Choosing N-representability conditions beyond P, Q and G: 10 electrons in 8 orbitals of methyl nitrite with its O2–N–O4 angle at 180°

Methyl nitrite (CH₃NO₂, SMILES CON=O, with its heavy atoms numbered from the left), with its O2–N–O4 angle set to 180°. Its heavy atoms lie in the xy plane. Bond lengths in Å: N–O4 1.20; C–H5, C–H7 1.09. We keep 10 electrons in 8 localized RHF/6-31G orbitals, and freeze the other 22. Filled in the mean field: 1 = p(N), 2 = sp(O2), 3 = σ(C–H5), 4 = σ(C–H7), 5 = πz(N–O4). Empty: 6 = πz*(N–O4), 7 = σ*(C–H5), 8 = σ*(C–H7).

H = Σ h_pq E_pq + ½ Σ (pq|rs)(E_pq E_rs − δ_qr E_ps), where E_pq = a_p†a_q + b_p†b_q, and a and b annihilate up and down electrons. Our bounds are for this finite model, defined by these rounded integrals, with h_pq = h_qp, (pq|rs) = (qp|rs) = (rs|pq) and all others zero. Repulsion integrals under 6 were replaced by their mean field. All energies are in millihartree.
h11 = −3614, h22 = −3971, h33 = −3507, h44 = −3507, h55 = −3192, h66 = −3248, h77 = −2616, h88 = −2616, h12 = −77, h13 = −1, h14 = −1, h17 = −5, h18 = −5, h23 = 26, h24 = 26, h27 = −3, h28 = −3, h34 = −142, h36 = 19, h37 = −282, h38 = −39, h46 = −19, h47 = −39, h48 = −282, h56 = −405, h57 = −7, h58 = 7, h67 = −2, h68 = 2, h78 = −8
(11|11) = 720, (11|22) = 332, (11|33) = 212, (11|44) = 212, (11|55) = 455, (11|66) = 562, (11|77) = 208, (11|88) = 208, (22|22) = 932, (22|33) = 257, (22|44) = 257, (22|55) = 235, (22|66) = 322, (22|77) = 262, (22|88) = 262, (33|33) = 694, (33|44) = 414, (33|55) = 167, (33|66) = 193, (33|77) = 636, (33|88) = 414, (44|44) = 694, (44|55) = 167, (44|66) = 193, (44|77) = 414, (44|88) = 636, (55|55) = 588, (55|66) = 545, (55|77) = 165, (55|88) = 165, (66|66) = 601, (66|77) = 191, (66|88) = 191, (77|77) = 632, (77|88) = 413, (88|88) = 632
(15|15) = 13, (16|16) = 24, (26|26) = 10, (34|34) = 19, (37|37) = 159, (38|38) = 20, (47|47) = 20, (48|48) = 159, (56|56) = 173, (78|78) = 20
(11|17) = −7, (11|18) = −7, (11|36) = −8, (11|37) = 13, (11|46) = 8, (11|48) = 13, (11|56) = 132, (22|12) = −7, (22|27) = 29, (22|28) = 29, (22|34) = −6, (22|37) = 39, (22|38) = −9, (22|47) = −9, (22|48) = 39, (22|56) = 65, (22|67) = 13, (22|68) = −13, (22|78) = −14, (33|13) = 6, (33|17) = 6, (33|23) = −7, (33|27) = −13, (33|34) = 20, (33|36) = 11, (33|38) = 8, (33|47) = 28, (33|48) = 97, (33|56) = 26, (33|78) = 6, (44|14) = 6, (44|18) = 6, (44|24) = −7, (44|28) = −13, (44|34) = 20, (44|37) = 97, (44|38) = 28, (44|46) = −11, (44|47) = 8, (44|56) = 26, (44|78) = 6, (55|36) = −7, (55|46) = 7, (55|56) = −76, (55|57) = 7, (55|58) = −7, (66|36) = −9, (66|37) = 11, (66|46) = 9, (66|48) = 11, (66|56) = 39, (77|27) = −12, (77|34) = 13, (77|36) = 9, (77|37) = −16, (77|47) = 21, (77|48) = 99, (77|56) = 25, (88|28) = −12, (88|34) = 13, (88|37) = 99, (88|38) = 21, (88|46) = −9, (88|48) = −16, (88|56) = 25
(15|16) = 17, (34|37) = 7, (34|38) = 17, (34|47) = 17, (34|48) = 7, (34|78) = 15, (37|48) = 42, (37|78) = −6, (38|47) = 15, (38|78) = 17, (47|78) = 17, (48|78) = −6

How cheaply can we bound the energy E of the lowest singlet to within 0.04? The variational 2-RDM (two-electron reduced density matrix) lower bound, or bootstrap, is a semidefinite program. Its unknowns are the one- and two-body moments (expectation values), and it minimizes ⟨H⟩ under conditions that the true state meets. The moments that it finds, the minimizer, need not be those of any state. They can be taken real, and averaged over spin rotations. We start with the sum rules ⟨N⟩ = 10, ⟨E_pq N⟩ = 10⟨E_pq⟩ and ⟨S²⟩ = 0, and with ⟨O†O⟩ ≥ 0 for every O that removes two electrons (the P condition), adds two (Q) or moves one (G). At each step we try further conditions, going on to larger ones, up to a limit, if none gains much. We shortlist them by their results, and from that list keep the cheapest that meets the target, or else the cheapest that gains at least nine tenths as much as the best.

For orbital 1, say, α1 = a1†a1, β1 = b1†b1, α1′ = 1 − α1, n1 = E11, m1 = 2 − n1, S1 is its spin, and z1 and s1 project on zero and single occupation. A configuration lists the number of electrons in each orbital. The upper bound comes from a trial state, here the lowest singlet eigenvector, at −21254.894. Its main configurations, with their weights rounded down, are 22222000 93.6%, 22220200 4.0%, 22022020 0.78%, 22202002 0.78%, 22221100 0.29%, 02222200 0.17%. Numbers are computed in floating point unless they are called proved. Proved bounds are rounded outwards. Unproved energies and gains can be off by 1 in their last digit, as we round them so that they add up. Working uses the printed numbers, an expectation value given without working uses the unrounded moments, and a 0 may be a small number rounded.

Step 1. P, Q and G give −21256.114, which leaves a gap of 1.220. We show a few of the moments, rounded, in units of 10⁻⁴. We mostly pick ones that differ a lot from the trial state's, or that a test below depends on.
moment | meaning | trial state | minimizer
z3 | σ(C–H5) empty | 84 | 91
z4 | σ(C–H7) empty | 84 | 91
n6n7 | electrons in πz*(N–O4) times electrons in σ*(C–H5) | 17 | 125
n6n8 | electrons in πz*(N–O4) times electrons in σ*(C–H7) | 17 | 125
S4·S7 | spin correlation of σ(C–H7) and σ*(C–H5) | 3 | 4
E43² | a pair from σ(C–H5) to σ(C–H7) | 28 | 51
E73² | a pair from σ(C–H5) to σ*(C–H5) | −1817 | −1879
Against the trial state, the minimizer changes the terms of H that move no electrons by +1.31. Among the others, it saves most on moving a pair from σ(C–H5) to σ*(C–H5) (−0.97), then a pair from σ(C–H7) to σ*(C–H7) (−0.97).
With K = n6 + n7 + n8 electrons excited, ⟨K(K − 1)⟩/⟨K⟩ would be 1 for double excitations alone. It is 1.03 in the trial state and 1.43 in the minimizer, whose excitations come in larger bunches.

Erdahl's T1 condition is ⟨O†O + OO†⟩ ≥ 0 for any sum O of products of three annihilators. The three-body terms cancel. T2 is like T1, but for products of a creator followed by two annihilators. The negative eigenvalues of the whole T1 matrix, over spin orbitals, add up to −220 in those units, with most weight on products of the orbitals 347 (12%), 348 (12%), 357 (8%) and 458 (8%). Those of T2 add up to −1251, led by 6†56 (4%), 7†48 (4%), 8†37 (4%) and 3†48 (3%).

To find the numbered tests, we scan thousands of simple inequalities at the minimizer, and pick a few that it breaks, favouring short ones with a large estimated gain.

(1) The spin of σ*(C–H5) can couple to σ(C–H7) only while that holds one electron, and S4·S7 is −¾ in a singlet and ¼ in a triplet. So S4·S7 ≤ ¼ s4.
⟨¼ s4 − S4·S7⟩ = ¼(7) − 4 = −2.25, which is impossible. The trial state gives 0.5.

(2) This tests the amplitude for moving two electrons from σ(C–H7) and σ*(C–H5) to σ(C–H5) and σ*(C–H7) with the T2 operators u = b3†a3a7, v = b3†a4a8 and w = b4†a3a8, writing (u,v) for ⟨u†v + vu†⟩.
(u,u) = ⟨α3β3′α7 + α3′β3α7′⟩ = ⟨α3′ − α3′β3′ − α3′α7 + β3′α7⟩ = 95 − 91 − 94 + 91 = 1
(v,v) = ⟨β3′α4α8 + β3α4′α8′⟩ = ⟨α4′ − β3′α4′ + β3′α8 − α4′α8⟩ = 95 − 12 + 12 − 94 = 1
(w,w) = ⟨α3β4′α8 + α3′β4α8′⟩ = ⟨α3′ − α3′β4′ − α3′α8 + β4′α8⟩ = 95 − 12 − 10 + 91 = 164
(u,v) = ⟨a4†a8†a7a3⟩ = 0
(u,w) = ⟨−a8†b3†b4a7⟩ = 26
(v,w) = ⟨−a4†b4†b3a3⟩ = −26
For O = 4u − 3v − w, (O,O) = 16(1) + 9(1) + 164 − 24(0) − 8(26) + 6(−26) = −175, which is impossible. The trial state gives 18.8.

Braces limit O to some orbitals. Three sets in braces give the orbitals for each of O's three factors. Doublet or quartet limits O to that spin. We can ask that a few orbitals have a positive reduced density matrix, with only the electron numbers and spins that the other orbitals can complete. Its higher moments are new unknowns, shared with any other condition on those orbitals.
A condition's cost is its number of Lagrange multipliers: one for an equation or inequality, and r(r + 1)/2 for each spin block with r rows, which makes 6304 for P, Q and G. Its least eigenvalue is that of its matrix at the current minimizer, in the moments' units, with a row for each distinct product of operators. Its gain is the rise in the bound when we add it and solve again. A density matrix has a row for each allowed state. Higher moments are chosen to make the least eigenvalue as large as possible, even where kept conditions share them.
To search for good orbitals for a type of condition, we estimate the gains of many choices, solve with up to three of the most promising, and list the best. Other candidates may just take the orbitals of a numbered test. In all we solve with 12 conditions, and list 8.
condition | cost | least eigenvalue | gain
(2) alone | 1 | – | 0.271
(2) with any coefficients | 6 | −6.7 | 0.293
(1) for every choice of orbitals | 56 | – | 0.038
T1 on {3,4,7,8} | 220 | −11 | 0.997
density matrices of {3,4,7}, {3,4,8} and {3,7,8} | 315 | −0.54 | 0.792
T2 on {4,7,8}†{3,4}{7,8} | 378 | −13 | 0.789
T2 on {4,7,8} | 423 | −7.6 | 0.087
quartet T2 on {2,3,4,7,8} | 1275 | −11 | 0.912
We keep T1 on {3,4,7,8}, and the gap falls to 0.223.

Step 2. The unit is now 10⁻⁵.
moment | meaning | trial state | minimizer
n6n7 | electrons in πz*(N–O4) times electrons in σ*(C–H5) | 166 | 1045
n6n8 | electrons in πz*(N–O4) times electrons in σ*(C–H7) | 166 | 1045
E73² | a pair from σ(C–H5) to σ*(C–H5) | −18175 | −18244
E73E84 | electrons from σ(C–H5) to σ*(C–H5) and from σ(C–H7) to σ*(C–H7) | −5659 | −5817
E76E87 | electrons from πz*(N–O4) to σ*(C–H5) and from σ*(C–H5) to σ*(C–H7) | 1 | 159
⟨K(K − 1)⟩/⟨K⟩ is 1.31, against 1.03 in the trial state.

The negative eigenvalues of T1 add up to −1355, led by 378 (12%), 478 (12%), 347 (9%) and 348 (9%). Those of T2 add up to −7150, led by 6†56 (5%), 6†37 (4%), 6†48 (4%) and 6†66 (3%).

(3) This tests the amplitude for moving an electron from πz*(N–O4) to σ*(C–H7) with the T2 operators u = b3†a3a4, v = b6†a4a8 and w = b7†a4a7.
(u,u) = ⟨α3β3′α4 + α3′β3α4′⟩ = ⟨β3′ − α3′β3′ + α3′α4′ − β3′α4′⟩ = 920 − 847 + 18 − 76 = 15
(v,v) = ⟨α4β6′α8 + α4′β6α8′⟩ = ⟨α8 + α4′β6 − α4′α8 − β6α8⟩ = 924 + 258 − 896 − 265 = 21
(w,w) = ⟨α4α7β7′ + α4′α7′β7⟩ = ⟨α7 − α4′α7 + α4′β7 − α7β7⟩ = 924 − 43 + 65 − 856 = 90
(u,v) = ⟨a8†b3†b6a3⟩ = 19
(u,w) = ⟨a3†b7†b3a7⟩ = 34
(v,w) = ⟨−a8†b7†b6a7⟩ = −33
For O = 3u − 2v − 2w, (O,O) = 9(15) + 4(21) + 4(90) − 12(19) − 12(34) + 8(−33) = −321, which is impossible. The trial state gives 153.

We solve with 12 conditions, and list 8.
condition | cost | least eigenvalue | gain
(3) with any coefficients | 6 | −22 | 0.003
T2 on {3,6,7}†{4}{3,7,8} | 216 | −44 | 0.007
T2 on {6,7,8}†{3,4}{7,8} | 378 | −56 | 0.034
T2 on {3,4,7} | 423 | −4.2 | 0.009
T1 on {3,4,6,7,8} | 875 | −61 | 0.083
quartet T2 on {2,3,4,7,8} | 1275 | −4.3 | 0.003
quartet T2 on {3,4,6,7,8} | 1275 | −79 | 0.080
quartet T1 | 1596 | −48 | 0.046
The last addition has cut the gain of quartet T2 on {2,3,4,7,8} from 0.912 to 0.003. We keep T1 on {3,4,6,7,8}, and the gap falls to 0.140.

Step 3.
moment | meaning | trial state | minimizer
m1m4 | holes in p(N) times holes in σ(C–H7) | 7 | 128
n6n7 | electrons in πz*(N–O4) times electrons in σ*(C–H5) | 166 | 1051
n6n8 | electrons in πz*(N–O4) times electrons in σ*(C–H7) | 166 | 1051
E81m4 | an electron from p(N) to σ*(C–H7), times holes in σ(C–H7) | 1 | 88
E73E84 | electrons from σ(C–H5) to σ*(C–H5) and from σ(C–H7) to σ*(C–H7) | −5659 | −5820
⟨K(K − 1)⟩/⟨K⟩ is 1.32, against 1.03 in the trial state.

The negative eigenvalues of T1 add up to −370, led by 378 (18%), 478 (18%), 137 (7%) and 148 (7%). Those of T2 add up to −3884, led by 6†56 (9%), 5†56 (6%), 6†66 (5%) and 5†55 (3%).

(4) This tests the amplitude for moving an electron from p(N) to σ*(C–H7) with the T2 operators u = b1†a1a4, v = b1†a1a8, w = b1†a4a8 and x = b8†a1a8.
(u,u) = ⟨α1β1′α4 + α1′β1α4′⟩ = ⟨β1′ − α1′β1′ + α1′α4′ − β1′α4′⟩ = 186 − 182 + 31 − 33 = 2
(v,v) = ⟨α1β1′α8 + α1′β1α8′⟩ = ⟨α1′ − α1′β1′ − α1′α8 + β1′α8⟩ = 186 − 182 − 32 + 35 = 7
(w,w) = ⟨β1′α4α8 + β1α4′α8′⟩ = ⟨α4′ − β1′α4′ + β1′α8 − α4′α8⟩ = 916 − 33 + 35 − 893 = 25
(x,x) = ⟨α1α8β8′ + α1′α8′β8⟩ = ⟨α8 − α1′α8 + α1′β8 − α8β8⟩ = 921 − 32 + 35 − 853 = 71
(u,v) = ⟨−a8†a4α1′ + a8†a4β1′⟩ = −0 + 0 = 0
(u,w) = ⟨−a8†a1β1′ + a8†a1α4′⟩ = −(−5) + 16 = 21
(u,x) = ⟨−a4†b8†b1a8⟩ = −1
(v,w) = ⟨−a4†a1 + a4†a1β1′ + a4†a1α8⟩ = −(−5) + (−1) + 3 = 7
(v,x) = ⟨b8†b1α1′ − b8†b1α8⟩ = −5 − 22 = −27
(w,x) = ⟨−a4†b8†b1a1⟩ = 0
For O = 5u + 3v − 3w + x, (O,O) = 25(2) + 9(7) + 9(25) + 71 + 30(0) − 30(21) + 10(−1) − 18(7) + 6(−27) − 6(0) = −519, which is impossible. The trial state gives 335.

T2′ extends T2 by letting each of its two squares add its own single annihilators, on any of the same orbitals, to O.
We solve with 21 conditions, and list 12. From a long list like this one we also drop some at random, but never the best of all.
condition | cost | least eigenvalue | gain
density matrix of {1,4,8} | 105 | −2.0 | 0.004
(4) for every choice of orbitals | 336 | – | 0.004
density matrices of {1,3,7}, {1,4,8}, {3,4,7} and {3,4,8} | 420 | −2.0 | 0.022
T1 on {1,3,4,7,8} | 875 | −16 | 0.014
density matrix of {3,4,7,8} | 902 | −0.26 | 0.026
quartet T2 on {3,4,6,7,8} | 1275 | −2.4 | 0.006
quartet T2 on {1,3,4,7,8} | 1275 | −24 | 0.017
quartet T1 | 1596 | −19 | 0.011
T1 on {1,2,3,4,7,8} | 2695 | −17 | 0.020
T1 on {1,2,3,4,6,7,8} | 6958 | −18 | 0.027
T2 on {1,2,3,4,6,7,8}†{3,4,7,8}{3,4,7,8} | 7231 | −52 | 0.037
T2′ on {1,3,4,7,8}†{3,4,7,8}{3,4,6,7,8} | 10053 | −70 | 0.039
We keep T2 on {1,2,3,4,6,7,8}†{3,4,7,8}{3,4,7,8}, and the gap falls to 0.103.

Step 4.
moment | meaning | trial state | minimizer
m3n6 | holes in σ(C–H5) times electrons in πz*(N–O4) | 163 | 368
n6n7 | electrons in πz*(N–O4) times electrons in σ*(C–H5) | 166 | 372
n6n8 | electrons in πz*(N–O4) times electrons in σ*(C–H7) | 166 | 372
E65² | a pair from πz(N–O4) to πz*(N–O4) | −39501 | −39540
E73E84 | electrons from σ(C–H5) to σ*(C–H5) and from σ(C–H7) to σ*(C–H7) | −5659 | −5813
Against the trial state, the minimizer changes the terms of H that move no electrons by +0.279. Among the others, it saves most on moving two electrons from σ(C–H5) and σ(C–H7) to σ*(C–H5) and σ*(C–H7) (−0.120), then a pair from πz(N–O4) to πz*(N–O4) (−0.067), then a pair from σ(C–H5) to σ*(C–H5) (−0.044).

The negative eigenvalues of T1 add up to −193, led by 378 (21%), 478 (21%), 357 (8%) and 458 (8%). Those of T2 add up to −1326, led by 6†56 (7%), 5†56 (5%), 3†48 (5%) and 4†37 (5%).

We solve with 8 conditions, and list 6.
condition | cost | least eigenvalue | gain
density matrices of {3,4,5,6} and {4,5,6,8} | 1804 | −0.98 | 0.009
T1 on {2,3,4,6,7,8} | 2695 | −1.4 | 0.003
quartet T2 on {2,3,4,6,7,8} | 4095 | −3.8 | 0.002
T2′ on {2,3,4,7,8} | 10455 | −3.3 | 0.003
all of T1 | 15792 | −27 | 0.007
T2′ on {3,4,5,6,7,8}†{4,5,6,7}{3,5,6,7,8} | 23271 | −81 | 0.057
We keep T2′ on {3,4,5,6,7,8}†{4,5,6,7}{3,5,6,7,8}, and the gap falls to 0.046.

Step 5.
moment | meaning | trial state | minimizer
m3m4 | holes in σ(C–H5) times holes in σ(C–H7) | 171 | 152
m4n7 | holes in σ(C–H7) times electrons in σ*(C–H5) | 196 | 178
n7n8 | electrons in σ*(C–H5) times electrons in σ*(C–H7) | 159 | 143
E84² | a pair from σ(C–H7) to σ*(C–H7) | −18175 | −18185
E73E84 | electrons from σ(C–H5) to σ*(C–H5) and from σ(C–H7) to σ*(C–H7) | −5659 | −5733

The negative eigenvalues of T1 add up to −24, led by 478 (23%), 378 (22%), 556 (9%) and 348 (8%). Those of T2 add up to −245, led by 1†17 (4%), 1†18 (4%), 8†48 (3%) and 1†13 (3%).

condition | cost | least eigenvalue | gain
density matrices of {3,4,5,6} and {4,5,6,8} | 1804 | 0 | 0.000
density matrices of {1,2,4,7} and {3,4,7,8} | 1804 | −0.05 | 0.006
quartet T2 on {2,3,4,7,8}†{1,3,4,5,6,7,8}{2,3,4,5,6,7,8} | 9870 | −1.4 | 0.003
all of T1 | 15792 | −1.7 | 0.004
T2 on {1,2,3,4,7,8}†{1,2,3,4,8}{1,2,4,7,8} | 25005 | −3.0 | 0.004
We keep the density matrices of {1,2,4,7} and {3,4,7,8}, and the gap falls to 0.040.

These five additions cost 33401, and meet the target, to these digits. Leaving out each addition in turn would lose 0.000, 0.001, 0.011, 0.053 and 0.006. For comparison, P, Q and G would leave 0.106 with all of T1 at a cost of 15792, or 0.005 with all of T2′ at a cost of 164856.

For the conditions that we kept, the Lagrange multipliers write H as a constant plus terms with nonnegative expectation values (a sum-of-squares certificate, too long to print). Rounding them and the trial state, checking in exact arithmetic and rounding the result outwards proves −21254.935 ≤ E ≤ −21254.894. Strictly, that window is slightly wider than the target.
Evaluating the certificate in the trial state shows where the remaining gap is, rounded so as to add up: 0.003 in P, 0.005 in Q, 0.014 in G, 0.006 in T2 on {1,2,3,4,6,7,8}†{3,4,7,8}{3,4,7,8}, 0.009 in T2′ on {3,4,5,6,7,8}†{4,5,6,7}{3,5,6,7,8} and 0.003 in the density matrices of {1,2,4,7} and {3,4,7,8}. The other conditions have under 0.001 each.